A ground-state bootstrap for a spin-½ chain with XX, XZ, ZX and X terms

Each site n ∈ ℤ has a spin ½, with Pauli matrices Xₙ, Yₙ, Zₙ, and

H = Σₙ [−XₙXₙ₊₁ − XₙZₙ₊₁ − ZₙXₙ₊₁ − 0.75 Xₙ].

Without a trial state, bound ⟨ZₙXₙ₊₁⟩ and the energy per site, e, in every translation-invariant ground state.

Bounds are rounded outwards (lower ones down, upper ones up). Widths and percentages come from the printed bounds.

A ground state is stationary and no local operator A can lower its energy, so ⟨[H, A]⟩ = 0 and ⟨A†[H, A]⟩ ≥ 0. Here

[H, Xₙ] = 2i(−Xₙ₋₁Yₙ − YₙXₙ₊₁),
[H, Yₙ] = 2i(−0.75Zₙ + Xₙ₋₁Xₙ − Xₙ₋₁Zₙ − Zₙ₋₁Zₙ + XₙXₙ₊₁ − ZₙXₙ₊₁ − ZₙZₙ₊₁),
[H, Zₙ] = 2i(0.75Yₙ + Xₙ₋₁Yₙ + Zₙ₋₁Yₙ + YₙXₙ₊₁ + YₙZₙ₊₁).

A semidefinite program over locally translation-invariant density matrices on three spins gives only ⟨ZₙXₙ₊₁⟩ ≥ −0.708. Each line adds one equation, or the real part of one inequality, rescaled and with its strings translated to the origin. It was picked for its gain and brevity, from up to 12 violated ones tried at that step. Its value at the previous optimum and the program's new bound follow.
- A = 2X₁ + 2iY₁X₂ − Z₁X₂: ⟨9X₁ + 8Z₁ − 40X₁X₂ − 32X₁Z₂ − 78Z₁X₂ + 32X₁X₃ − 8X₁X₂X₃ + 8X₁Z₂X₃ − 8Y₁Y₂X₃ − 8Z₁Z₂X₃⟩ ≤ −44 (was 55.15), and now ⟨ZₙXₙ₊₁⟩ ≥ 0.026.
- A = 2X₁ + iY₁X₂ − iZ₁Y₂: ⟨9X₁ + 6Z₁ + 16X₁X₂ + 8X₁Z₂ + 8Y₁Y₂ + 40Z₁X₂ − 8X₁X₃ + 8X₁Z₃ + 8Z₁Z₃⟩ ≥ 16 (was 7.53), and now ⟨ZₙXₙ₊₁⟩ ≥ 0.075.
- A = 2Z₂ − 2iZ₁Y₂ + Z₁Z₂: ⟨21X₁ − 28Z₁ + 30X₁X₂ + 20X₁Z₂ + 42Z₁X₂ − 16Z₁X₃ − 16Z₁Z₃ − 8X₁X₂X₃ + 8Z₁X₂Z₃⟩ ≥ 22 (was 1.59), and now ⟨ZₙXₙ₊₁⟩ ≥ 0.092.
- A = 2Z₂ − iX₁Y₂ − 2iZ₁Y₂: ⟨27X₁ − 30Z₁ + 72X₁X₂ + 36X₁Z₂ + 76Z₁X₂ − 16X₁X₃ − 16X₁Z₃ − 32Z₁X₃ − 32Z₁Z₃⟩ ≥ 48 (was 44.49), and now ⟨ZₙXₙ₊₁⟩ ≥ 0.095.

Starting afresh from ⟨ZₙXₙ₊₁⟩ ≤ 0.708:
- A = Y₁X₂: ⟨4X₁ − 4Z₁ − 3Z₁X₂ + 4X₁X₂X₃ − 4X₁Z₂X₃ − 4Y₁Y₂X₃ − 4Z₁Z₂X₃⟩ = 0 (was −2.12), and now ⟨ZₙXₙ₊₁⟩ ≤ 0.705.
- A = 2X₂ + 2iX₁Y₂ − iY₁Z₂: ⟨9X₁ + 6Z₁ + 20X₁X₂ + 38X₁Z₂ + 8Y₁Y₂ + 10Z₁X₂ − 8X₁X₃ + 8Z₁X₃ + 8Z₁Z₃⟩ ≥ 16 (was −20.82), and now ⟨ZₙXₙ₊₁⟩ ≤ 0.703.
- A = Y₁: ⟨3Z₁ − 8X₁X₂ + 4X₁Z₂ + 4Z₁X₂ + 8Z₁Z₂⟩ = 0 (was 3.43), and now ⟨ZₙXₙ₊₁⟩ ≤ 0.665.
- A = Z₁ + 2X₂ + 2iX₁Y₂: ⟨15X₁ + 40X₁X₂ + 68X₁Z₂ + 16Y₁Y₂ + 20Z₁X₂ + 16Z₁Z₂ − 32X₁X₃⟩ ≥ 32 (was 25.01), and now ⟨ZₙXₙ₊₁⟩ ≤ 0.659.

Starting afresh from e ≤ 1.828:
- A = 2Y₁ − iX₁X₂ + iZ₁Z₂: ⟨9X₁ − 6Z₁ + 20X₁X₂ + 28X₁Z₂ − 16Y₁Y₂ + 28Z₁X₂ − 8X₁X₃ − 8X₁Z₃ − 8Z₁Z₃⟩ ≥ 16 (was −63.34), and now e ≤ 0.150.
- A = Y₁X₂ − Y₁Z₂ − Z₁Y₂: ⟨27X₁ + 9Z₁ + 24X₁X₂ + 16X₁Z₂ + 8Y₁Y₂ + 32Z₁X₂ + 24X₁X₃ + 16X₁Z₃ + 8Z₁X₃ + 8Z₁Z₃⟩ ≥ 0 (was −25.84), and now e ≤ −0.030.
- A = 2X₂ + 2iX₁Y₂ − iY₁X₂: ⟨15X₁ − 6Z₁ + 56X₁X₂ + 60X₁Z₂ + 16Y₁Y₂ + 36Z₁X₂ − 32X₁X₃ − 16X₁Z₃ − 16Z₁X₃⟩ ≥ 32 (was −19.95), and now e ≤ −0.343.

The state may be averaged over complex conjugation and over the Pauli strings that commute with H, which settles many equations. With the remaining ones that fit the window (for single strings A within it), and the inequalities of all A on k adjacent spins, the bounds are as follows. Widths are those of e, relative to the estimate |e| ≈ 2.3119 from the trial state below.

spins | k | equations | ⟨ZₙXₙ₊₁⟩ | e | width / |e| | time
3 | 2 | 5 | 0.392 to 0.630 | −2.318 to −0.899 | 61% | 0.07 s
4 | 3 | 22 | 0.459 to 0.547 | −2.314 to −1.466 | 37% | 0.7 s
5 | 3 | 92 | 0.4600 to 0.4616 | −2.312 to −2.300 | 0.52% | 2 s
6 | 3 | 376 | 0.46030 to 0.46113 | −2.3120 to −2.3042 | 0.34% | 39 s

A matrix-product state of bond dimension 8 has ⟨ZₙXₙ₊₁⟩ = 0.4604 and proves e ≤ −2.3119. On five spins:

conditions | ⟨ZₙXₙ₊₁⟩
equations only | −0.572 to 0.588
equations, k = 1 | −0.322 to 0.588
equations, k = 2 | 0.415 to 0.578
equations, k = 3 | 0.4600 to 0.4616
e ≤ −2.3119 only | 0.4573 to 0.4638
equations, k = 3, e ≤ −2.3119 | 0.46034 to 0.46045

The interval from commutators, of width 0.0016, is 4.1 times narrower than the one from the trial energy, of width 0.0065. Without a trial state, the best bounds are 0.46030 ≤ ⟨ZₙXₙ₊₁⟩ ≤ 0.46113 and −2.3120 ≤ e ≤ −2.3042. They come from the first table's row for six spins. The programs' certificates are not printed.